Band bottom of a hexagonal array of dots and antidots with space group P6₃/m

A particle in the infinite continuum has H = −∇²/(4π²) + V. The cell is spanned by two unit vectors 120° apart and a perpendicular one of length 0.8. With centres in fractional coordinates, V = 5 in balls of radius 0.13 centred at (0.1, 1/2, 3/4), (0.4, 0.9, 3/4), (1/2, 0.4, 1/4), (1/2, 0.6, 3/4), (0.6, 0.1, 1/4) and (0.9, 1/2, 1/4); V = −5 in balls of radius 0.09 centred at (1/3, 2/3, 1/4) and (2/3, 1/3, 3/4); and V = 0 elsewhere. Bound its least energy E₀.

Bounds are rounded outwards (lower ones down, upper ones up), and each term in a sum's upper bound is rounded up. Percentage widths come from the printed numbers.

The balls fill f = 6×(4π/3)×0.13³/(0.8×√3/2) ≈ 0.07970 and 2×(4π/3)×0.09³/(0.8×√3/2) ≈ 0.008815 of the cell. So ⟨V⟩ ≈ 0.3544, its variance is σ² ≈ 2.087, and −5 ≤ E₀ ≤ 0.355. Wave vectors are listed in the reciprocal basis, so exp(2πi G·r) is periodic for integers G = (h, j, l), and |G|² = (4/3)[h² + hj + j² + 1.171875l²]. The ground state is periodic, and every wave but the constant has kinetic energy t = |G|² ≥ 4/3. Temple's bound fails, since 4/3 − 5 doesn't exceed ⟨V⟩. Capping all those t at 4/3 lowers H to 4/3 + V minus 4/3 times the projector on the constant. So E is a lower bound if 4/3 + V − E is positive, with harmonic mean at least 4/3. At E = −3.683 that mean is 1/(0.0797/(4/3 + 8.683) + 0.008815/(4/3 − 1.317) + 0.911485/(4/3 + 3.683)) ≈ 1.3711.

The Fourier coefficients are V(G) = Σ V f F S, where F = 3(sin x − x cos x)/x³ at x = 2π|G| × radius, and S is the mean of exp(−2πi G·r) over the centres. Let w sum |V(G)|² over a set of equivalent G, so that by Parseval the w total σ². Among the first shells, it vanishes for (0, 0, 1). Off the constant, H ≥ t − 5, so by the Schur complement any E below −11/3 with Σ w/(t − 5 − E) ≤ ⟨V⟩ − E is a lower bound. Try E = −3.684, with F and w calculated from unrounded values:

G | count | t | x | F | S | w | w/(t − 1.316) ≤
(1, 0, 0) | 6 | 4/3 | 0.94, 0.65 | 0.914, 0.958 | −0.333, −0.5 | 0.060326 | 3.4804
(1, 0, 1) | 12 | 139/48 | 1.39, 0.96 | 0.820, 0.910 | 0.392, −0.866 | 0.3178 | 0.2012
(1, 1, 0) | 6 | 4 | 1.63, 1.13 | 0.757, 0.878 | −0.103, 1 | 0.0292 | 0.0109
(2, 0, 0) | 6 | 16/3 | 1.89, 1.31 | 0.687, 0.840 | 0.539, −0.5 | 0.1654 | 0.0412
(1, 1, 1) | 12 | 5.5625 | 1.93, 1.33 | 0.675, 0.833 | 0.317, 0 | 0.0872 | 0.0206
(0, 0, 2) | 2 | 6.25 | 2.04, 1.41 | 0.641, 0.814 | −1, −1 | 0.0963 | 0.0196
(2, 0, 1) | 12 | 331/48 | 2.14, 1.48 | 0.609, 0.796 | 0, 0.866 | 0.0111 | 0.0020

The remaining 1.3197, or 63% of σ², has t ≥ 91/12 and adds at most 0.2106. The total, 3.9865, is under ⟨V⟩ − E ≥ 4.0384, so E₀ ≥ −3.684, which is worse than −3.683.

Now keep all waves below t = Λ, and write [g] for a function's matrix in them. Schur's bound subtracts ([V²] − [V]²)/(Λ − 5 − E) from [V]. Capping the kinetic energy at Λ replaces [V] by [1/(Λ + V − E)]⁻¹ − Λ + E, since a positive g is at least [1/g]⁻¹. Either way, E is a lower bound if t plus that matrix has no eigenvalue below E.

waves | Λ | Ritz (upper) | Schur | capped | width/(⟨V⟩ − E₀) | time
1 | 4/3 | 0.36 | −4.14 | −3.69 | 1925% | 16 ms
21 | 4 | 0.24 | −2.04 | −1.29 | 727% | 32 ms
47 | 6.90 | 0.19 | −0.37 | −0.09 | 133% | 40 ms
149 | 14.1 | 0.163 | 0.081 | 0.105 | 28% | 0.2 s
393 | 26.9 | 0.149 | 0.126 | 0.130 | 9.0% | 0.98 s
977 | 148/3 | 0.1440 | 0.1369 | 0.1376 | 3.0% | 9.0 s

So 0.1376 ≤ E₀ ≤ 0.1440. The table's percentages take ⟨V⟩ − E₀ as 0.2104. From 149 waves on, the width falls about as Λ^−1.8. The Ritz state has kinetic energy 0.18, and 2.6% and 3.4% of its weight in the two sets of balls, which fill 8.0% and 0.88%.

Second-order perturbation theory has Σw/t ≈ 0.0452 + 0.1097 + 0.0073 + 0.0310 + 0.0157 + 0.0154 + 0.0016, plus at most 0.1741. Its energy, in [−0.046, 0.129], is provably too low.

At other strengths:

V scaled by | ⟨V⟩ | capped, one wave | E₀ from 393 waves
−1 | −0.354 | −3.807 | [−0.906, −0.861]
0.25 | 0.089 | −0.056 | [0.0713, 0.0724]
1 | 0.354 | −3.683 | [0.130, 0.149]
4 | 1.418 | −18.680 | [−7.0, −4.3]